Two electrons in a prolate quantum dot

Two electrons in a trap with frequencies 1.8, 1.8 and 1 have the relative Hamiltonian H = p² + ¼[3.24(x² + y²) + z²] + λ/r on ℝ³, in oscillator units, with λ = 4. E₁ ≤ E₂ ≤ … are its singlet levels that are even in z, with angular momentum 2 about that axis.

Bounds, including ρ, are rounded outwards (lower ones down, upper ones up). Gaps come from the printed numbers.

At λ = 0, the levels (i + ½) + 1.8(j + 1), with i even and j = 2, 4, …, begin with 5.9 at (0, 2), 7.9 at (2, 2), 9.5 at (0, 4), 9.9 at (4, 2) and 11.5 at (2, 4). The tangent 4/r ≥ 6/2.32 − 2r²/2.32³ takes 0.640658 off each squared trap frequency, leaving modes 0.5995 and 1.6122. So E₁ ≥ 7.722 from 2.5862 + 0.5 × 0.5995 + 3 × 1.6122 and E₂ ≥ 8.921 from 2.5862 + 2.5 × 0.5995 + 3 × 1.6122.

Trial functions are rᵏ Y(l, m = 2) exp(−0.325r²), with θ the angle from the z axis and |l| ≤ k ≤ D. H sends rᵏ to [l(l + 1) − k(k + 1)]rᵏ⁻² + λrᵏ⁻¹ + (1.3k + 1.95)rᵏ + (0.3875 − 0.56 cos²θ)rᵏ⁺², and between l = 2, 4 and 6, cos²θ has diagonal 1/7, 31/77, 5/11 and couplings √(4/147) and √(224/4719).

Levels rise with λ, and if Eₙ₊₁ ≥ ρ, a state with mean η < ρ and variance σ² proves Eₙ ≥ η − σ²/(ρ − η). So start from E₅ ≥ 11.5, and raise λ while the Ritz value of E₄ (D = 28) stays under that.
λ | Ritz values just below η | η − σ²/(ρ − η) | from here on
4 | 7.95, 9.44, 11.21 | 11.4070 − (5.5×10⁻¹³)/(11.5 − 11.4070) | E₄ ≥ 11.406

At λ = 4, take ρ = 11.406. On the lowest three Ritz vectors, each negative eigenvalue μ of H − ρ against (H − ρ)² gives one of Lehmann's lower bounds ρ + 1/μ, from E₃ down. E₁'s gap is relative to its Coulomb shift 2.05.
D | functions | E₃ | E₂ | E₁ | σ² for E₁ | gap | time
4 | 4 | [9.17, 11.73] | [7.93, 9.89] | ≤ 7.970 | 0.12 | – | 6 ms
6 | 9 | [9.34, 11.42] | [7.94, 9.51] | ≤ 7.948 | 0.015 | – | 9 ms
8 | 16 | [9.45, 11.31] | [8.37, 9.45] | [7.94464, 7.94553] | 0.0012 | 0.043% | 10 ms
12 | 36 | [11.133, 11.210] | [9.43528, 9.43554] | [7.9454002, 7.9454016] | 4.5×10⁻⁶ | 6.8×10⁻⁵% | 20 ms
16 | 64 | [11.20714, 11.20773] | [9.43549829, 9.43549922] | [7.945401284, 7.945401288] | 9.6×10⁻⁹ | 2.0×10⁻⁷% | 40 ms
For E₁ alone, ρ = 8.921 would have served too. E₁'s trial state has weights 0.9117, 0.0825, 0.0054, 0.0003 in l = 2, 4, 6, 8, and under 0.0001 in each other l.